Casimir bounds for Fe₁₂ as a 12-site fragment of the square lattice

Sites 1…8, 11, 12 are Fe³⁺ (s = 5/2); sites 9, 10 are Fe²⁺ (s = 2). H = Σ J Sᵢ·Sⱼ over 15 bonds (model values, cm⁻¹):
J = 10 on 1–2, 1–4, 2–5, 3–4, 3–8, 4–5, 5–6, 6–11, 7–8, 9–10, 11–12
J = 6 on 4–9, 5–10, 8–9, 10–11
Bound E₀, the lowest of its 1.5×10⁹ energies, by splitting H into solvable pieces.

Bounds, including those in the coupled state's steps, are rounded outwards (lower ones down, upper ones up). Gaps, the slack and its shares come from the printed numbers.

If H is a sum of pieces, E₀ is at least the sum of their lowest eigenvalues. S(A) sums the spins on the sites A, so S(A)² = Σ s(s+1) + 2Σ Sᵢ·Sⱼ. Two such spins of sizes a and b, coupled to c (written a ⊗ b → c), have S(A)·S(B) = [c(c+1) − a(a+1) − b(b+1)]/2. Images are under (1 2)(3 6)(4 5)(7 12)(8 11)(9 10).

Minimizing each bond, E₀ ≥ −10×10×(5/2)×(5/2 + 1) − 4×6×2×(5/2 + 1) − 10×2×(2 + 1) = −1103. That would need S₄·S(1,3,5,9) = −3×8.75 − 7 = −33.25, below its minimum −26.25.

A star is a site with some of its neighbours. A linear program shares the couplings among stars:
  S₄·S(1,3,5,9) ≥ −(5/2)×(19/2 + 1) = −26.25; likewise S₅·S(2,4,6,10)
  4 S₄·S(1,3,5) ≥ −4×(5/2)×(15/2 + 1) = −85; likewise S₅·S(2,4,6)
  5 S₄·S(1,3,9) ≥ −5×(5/2)×(7 + 1) = −100; likewise S₅·S(2,6,10)
  S₈·S(3,7,9) ≥ −(5/2)×(7 + 1) = −20; likewise S₁₁·S(6,10,12)
  9 S₈·S(3,7) ≥ −9×(5/2)×(5 + 1) = −135; likewise S₁₁·S(6,12)
  5 S₉·S(8,10) ≥ −5×2×(9/2 + 1) = −55; likewise S₁₀·S(9,11)
  10 S₁·S₂ ≥ −10×(5/2)×(5/2 + 1) = −87.5
Pairs in several pieces get their full J: 5 + 4 + 1 = 10 on 1–4, 3–4; 9 + 1 = 10 on 3–8, 7–8; 2×4 + 2×1 = 10 on 4–5; 5 + 1 = 6 on 4–9, 8–9; 2×5 = 10 on 9–10 (and pairs equivalent by symmetry). So E₀ ≥ −2×26.25 − 2×85 − 2×100 − 2×20 − 2×135 − 2×55 − 87.5 = −930. Bicliques such as S(1,5)·S(2,4) gain nothing.

Any state's mean energy bounds E₀ from above. A collinear state with 2, 4, 6, 8, 10, 12 down satisfies every bond and gives −10×62.5 − 40 − 4×30 = −785. In a coupled state Sᵢ acts as gᵢS(A) (projection theorem), with g = 1 at first. Joining A to B adds the energy K times the product S(A)·S(B), where K = Σ J gᵢgⱼ over the bonds between them:
  Align S(1,5) to 5: g = 1/2.
  Align S(2,4) to 5: g = 1/2.
  Align S(3,7,9) to 7: g = 2/7 for s = 2 and 5/14 for s = 5/2.
  Align S(6,10,12) to 7: g = 2/7 for s = 2 and 5/14 for s = 5/2.
  S(6,10,12) with S₁₁, 7 ⊗ 5/2 → 9/2: product (24.75 − 56 − 8.75)/2 = −20, K = 2×10×(5/14) + 6×(2/7) = 62/7, energy −1240/7; g scales by (56 − 20)/24.75 = 16/11 and −5/11.
  S(2,4) with S(6,10,11,12), 5 ⊗ 9/2 → 19/2: product (99.75 − 30 − 24.75)/2 = 22.5, K = 0, energy 0; g scales by (30 + 22.5)/99.75 = 10/19 and 9/19.
  S(1,5) with S(2,4,6,10,11,12), 5 ⊗ 19/2 → 9/2: product (24.75 − 30 − 99.75)/2 = −52.5, K = 4×10×(5/19)×(1/2) + 10×(360/1463)×(1/2) + 6×(288/1463)×(1/2) > 7.08407, energy < −371.913; g scales by (30 − 52.5)/24.75 = −10/11 and 21/11.
  S(3,7,9) with S₈, 7 ⊗ 5/2 → 9/2: product (24.75 − 56 − 8.75)/2 = −20, K = 2×10×(5/14) + 6×(2/7) = 62/7, energy −1240/7; g scales by (56 − 20)/24.75 = 16/11 and −5/11.
  S(1,2,4,5,6,10,11,12) with S(3,7,8,9), 9/2 ⊗ 9/2 → 0: product (0 − 24.75 − 24.75)/2 = −24.75, K = 10×(105/209)×(40/77) + 6×(32/77)×(105/209) + 10×(864/2299)×(32/77) > 5.42437, energy < −134.253.
So E₀ ≤ −2×1240/7 − 371.913 − 134.253 < −860.45, with S = 0.

method | certified E₀ | relative gap to −880.18
15 bonds | ≥ −1103.00 | 25%
+ 42 stars | ≥ −930.00 | 5.7%
+ 4 bicliques | ≥ −930.00 | 5.7%
+ mixtures of S(A)², S(B)², S(A)·S(B) on pairs, ≤ 6 connected sites, stars or bicliques (0.4 s) | ≥ −930.00 | 5.7%
SDP, ⟨O†O⟩ ≥ 0 for O linear in the spins (36 moments, <0.1 s) | ≥ −1108.90 | 26%
SDP, O quadratic (1167 moments, 2 s) | ≥ −881.38 | 0.14%
collinear | ≤ −785.00 | 11%
coupled | ≤ −860.45 | 2.2%
matrix-product state (80 multiplets kept, S = 0, 2 s) | ≤ −880.18 | 0

Uncertified ⟨Sᵢ·Sⱼ⟩, averaged over images, in the matrix-product state (coupled state in brackets): −7.52 (−6.91) on 1–2, −6.90 (−6.91) on 1–4, −6.95 (−6.46) on 3–4, −7.04 (−7.14) on 3–8, −6.60 (−6.91) on 4–5, −5.15 (−5.17) on 4–9, −7.51 (−7.14) on 7–8, −5.07 (−5.71) on 8–9, −4.83 (−3.87) on 9–10. The last split's slack, −880.18 + 930 = 49.82, divides among its pieces by how far their means in that state (from unrounded correlations) exceed their minima:
piece | mean | minimum | share with images
10 S₁·S₂ | −75.2 | −87.5 | 25%
5 S₉·S(8,10) | −49.5 | −55 | 22%
5 S₄·S(1,3,9) | −95.0 | −100 | 20%
9 S₈·S(3,7) | −131.0 | −135 | 16%
4 S₄·S(1,3,5) | −81.8 | −85 | 13%
S₄·S(1,3,5,9) | −25.59 | −26.25 | 3%
S₈·S(3,7,9) | −19.62 | −20 | 2%
Rounding makes the shares total 101%.